Stark shift of FOCl at 60 kV/cm

Treat FOCl as a rigid rotor with principal axes a, b and c, ignoring nuclear spin. Its calculated dipole (B3LYP/def2-TZVPPD) is 1.17 D along the a axis and 0.09 D along the b axis. With no angular momentum about the field, a state is a function of the field's direction n = (x, y, z) in the frame (a, b, c). In GHz, with its rounded rotational constants, a coupling of 0.5034 per D·kV/cm and L = −i n×∇ on the unit sphere,

H = 51.2 L_x² + 6.17 L_y² + 5.51 L_z² − 35.3x − 2.7y.

Bound its lowest eigenvalue E, and how well 60 kV/cm orients the dipole. All claims are about this model, not about experiment.

Bounds, including derived ones and any figure marked "at least", are rounded outwards (lower ones down, upper ones up), and the field term's minimum is rounded down. Gaps and percentages come from the printed bounds.

The field term alone gives E ≥ −35.4032. To use the kinetic energy, take Barta's bound E ≥ min Hψ/ψ with ψ = exp(k·n). The linear part of this local energy is (11.68k_x − 35.3)x + (56.71k_y − 2.7)y, when k_z = 0, and the rest is −51.2(n×k)_x² − 6.17(n×k)_y² − 5.51(n×k)_z². Cancelling the linear part, with k ≈ (3.02, 0.0476, 0), proves E ≥ −56.5, worse than before. The better choice k = (1.44, 0.04, 0) has

Hψ/ψ ≈ −18.481x − 0.432y − 0.009x² + 0.635xy − 11.426y² − 12.876z².

Add 12.88(x² + y² + z² − 1), which is zero, and complete the squares:

12.87(x + 0.02466y − 0.7179)² + 1.447(y + 0.008329)² + 0.003968z² − 19.514.

Done in exact fractions, this gives E ≥ −19.52.

From above, k = (1.7, 0.04, 0) has |⟨n⟩| = coth 2|k| − 1/(2|k|) = 0.7081896, with |k| = 1.700471, and energy (0.7081896/1.700471)(5.84·1.7² + 28.355·0.04² − 35.3·1.7 − 2.7·0.04). Hence E ≤ −17.989.

For a convergent ladder, keep the spherical harmonics up to J, and within the rest replace the field term by its minimum, about −35.4032. That lowers H and leaves only shell J + 1 coupled; higher shells lie above 5.51(J + 2)(J + 3) − 35.4032. At J = 0 the coupled levels solve E = −35.3²/[3(−23.72 − E)] − 2.7²/[3(21.31 − E)], the rest of shell 1 lies at 21.97, and the bound is the least of all these.

J | lower | Ritz (upper) | gap/|E| | time
0 | −36 | 0 | 199% | 5 ms
1 | −22.3 | −15.3 | 39% | 6 ms
2 | −18.22 | −17.88 | 1.9% | 4 ms
3 | −18.0819 | −18.0741 | 0.043% | 6 ms
4 | −18.079845 | −18.079757 | 0.00049% | 6 ms
5 | −18.079829 | −18.079828 | 5.5×10⁻⁶% | 8 ms

So the exponentials miss E by 8.0% from below and 0.50% from above, and the ladder passes them at J = 2 and J = 3. Second-order perturbation theory, −(35.3²/11.68 + 2.7²/56.71)/3 = −35.6, is too low by at least 17. Harmonic libration about the field, with quanta 19.75 and 21.34, gives half their sum less 35.4032, or −14.86, too high by at least 3.2. Taken alone, the dipole along a gives [−18.057, −18.056] and the dipole along b gives [−0.042833, −0.042832]; their sum is too low by at least 0.019.

E is concave in the field, and its slope against the relative field is −√(35.3² + 2.7²)⟨cos⟩, for the angle between dipole and field. At 59.4 and 60.6 kV/cm it is at least −17.82929 and −18.33091, against at most −18.07982 midway. So (−17.82929 + 18.07982)/0.01 ≤ √(35.3² + 2.7²)⟨cos⟩ ≤ (−18.07982 + 18.33091)/0.01, and for FOCl ⟨cos⟩ lies in [0.7076, 0.7093]. The last Ritz state has ⟨n⟩ = (0.709, 0.017, 0), uncertified, for a dipole along (0.997, 0.076, 0). The next eigenvalue of this H, 11.68 above E without a field, lies in [15.03010, 15.03014] by the last row's matrices, which is 33.1099 to 33.1100 above it.

Gaps and ratios use the printed bounds unless stated. Intermediate decimals and uncertified values are each rounded from full precision. The comparisons with E use the table's best bounds, which are tighter than the worked exponentials'.